Effective mass along ∇z from the ground state's density, in a rhombohedral lattice with space group R3̄

In the infinite continuum, H = −∇² + (∇²√ρ)/√ρ has ground state √ρ, where

ρ = 1 − 0.06 C₁ − 0.2 C₂
C₁ = cos(x + z) + cos(y − z) + cos(x − y − z)
C₂ = cos(2x − y + 3z) + cos(x − 2y − 3z) + cos(x + y − 3z)

The coordinates are the phases of the reciprocal basis vectors, in which ∇² = ∂x² + ∂x∂y + ∂y² + 0.1∂z². For small k along ∇z the lowest band is φ|k|². Bound φ = m/m*, which is also a mean-field condensate's superfluid fraction at this density.

Bounds are rounded outwards (lower ones down, upper ones up). Percentages come from the printed numbers.

For periodic u, the state √ρ exp(iκ(z + u)) has energy κ²J, where J = ⟨ρ|∇(z + u)|²⟩ is a mean over the cell. The best u is exact to order κ², so φ = min J/0.1. Term by term, 0.22 ≤ ρ ≤ 1.78, so φ ≥ 0.22. By Cauchy–Schwarz, any conserved current also gives a lower bound. A uniform one gives φ ≥ 1/⟨1/ρ⟩ ≥ 0.92, and straight streamlines (Leggett) the mean of each line's harmonic mean, φ ≥ 0.92. At fixed z, ρ averages to 1, so no u(z) improves on φ ≤ 1.

Any u has a residual r = ∇·ρ∇(z + u), and correcting it would lower J by exactly ⟨r (−∇·ρ∇)⁻¹ r⟩. Replacing ρ there by its extremes puts the minimum between J − R/0.22 and J − R/1.78, where R = ⟨r (−∇²)⁻¹ r⟩. These ten waves are needed, with −∇²f = tf:

wave | t | mean square
f₁ = sin(x + z) − sin(y − z) − sin(x − y − z) | 1.1 | 3/2
f₂ = sin(2x − y + 3z) − sin(x − 2y − 3z) − sin(x + y − 3z) | 3.9 | 3/2
f₃ = sin(x − 2z) − sin(y + 2z) − sin(x − y + 2z) | 1.4 | 3/2
f₄ = sin(x + 4z) − sin(y − 4z) − sin(x − y − 4z) | 2.6 | 3/2
f₅ = sin(2x + 2z) − sin(2y − 2z) − sin(2x − 2y − 2z) | 4.4 | 3/2
f₆ = sin(2x − 4z) − sin(2y + 4z) − sin(2x − 2y + 4z) | 5.6 | 3/2
f₇ = sin(2x − y − 6z) − sin(x − 2y + 6z) − sin(x + y + 6z) | 6.6 | 3/2
f₈ = sin(3x − 2y + 2z) − sin(2x + y − 2z) − sin(x − 3y − 2z) | 7.4 | 3/2
f₉ = sin(3x − y + 4z) − sin(2x − 3y − 4z) − sin(x + 2y − 4z) | 8.6 | 3/2
f₁₀ = sin(4x − 2y + 6z) − sin(2x − 4y − 6z) − sin(2x + 2y − 6z) | 15.6 | 3/2

∇z·∇C₁ = −0.1 f₁ and ∇z·∇C₂ = −0.3 f₂. So u = 0 has r = 0.006 f₁ + 0.06 f₂ and R = 0.006²×(3/2)/1.1 + 0.06²×(3/2)/3.9 ≈ 0.0014337, giving 0.934 ≤ φ ≤ 0.992. Next vary u in f₁ and f₂.

−∇·(C₁∇f₁) = −(7/10) f₃ + (11/10) f₅
−∇·(C₂∇f₁) = −(7/20) f₃ − (1/20) f₄ − (2/5) f₅ − (7/10) f₆ − (23/20) f₈ + (29/20) f₉
−∇·(C₁∇f₂) = −(21/20) f₃ + (27/20) f₄ + (9/5) f₅ − (21/10) f₆ + (51/20) f₈ + (57/20) f₉
−∇·(C₂∇f₂) = −(33/10) f₇ + (39/10) f₁₀

With coefficients c₁ and c₂, J = 0.1 − 0.018 c₁ − 0.18 c₂ + 1.65 c₁² + 5.85 c₂². Near its minimum, u = 0.005 f₁ + 0.015 f₂ has J ≈ 0.09857 and
r = 0.0005 f₁ + 0.0015 f₂ − 0.001505 f₃ + 0.001165 f₄ + 0.00155 f₅ − 0.00259 f₆ − 0.0099 f₇ + 0.001145 f₈ + 0.004015 f₉ + 0.0117 f₁₀.
Then R ≈ 4.55×10⁻⁵ (its largest parts being 49% from f₇, 29% from f₁₀ and 6.2% from f₉), so 0.9836 ≤ φ ≤ 0.9855. The best u has the symmetry of ∇z·∇ρ, and all such waves up to a cutoff give:

symmetrized waves in u | J/0.1 ≤ | φ ≥ | φ ≤ | width/(1 − φ) | time
9 with t ≤ 3.9 | 0.9857 | 0.9836 | 0.9854 | 12% | 14 ms
21 with t ≤ 7.4 | 0.98536 | 0.98448 | 0.98525 | 5.2% | 0.9 ms
48 with t ≤ 13.4 | 0.98531 | 0.98461 | 0.98523 | 4.2% | 1 ms
108 with t ≤ 24.6 | 0.985139 | 0.985125 | 0.985137 | 0.081% | 8 ms
240 with t ≤ 42.6 | 0.98513494 | 0.98513413 | 0.98513485 | 0.0048% | 9 ms
482 with t ≤ 67.4 | 0.98513471 | 0.98513464 | 0.98513471 | 0.00047% | 26 ms

So 1.01508960 ≤ m*/m ≤ 1.01508968. Second order in ρ − 1 gives 1 − 0.0014337/0.1, which is provably too high, by about 3.6% of 1 − φ. Along ∇x, φ lies in [0.9732, 0.9734], so that direction is heavier.

Changing the modulation gives:

ρ | second order | certified φ
1 − 0.03 C₁ − 0.1 C₂ | 0.9964 | [0.9963, 0.9964]
1 − 0.2 C₂ | 0.9862 | [0.9857, 0.9858]
1 − 0.06 C₁ | 0.9995 | [0.9995, 0.9996]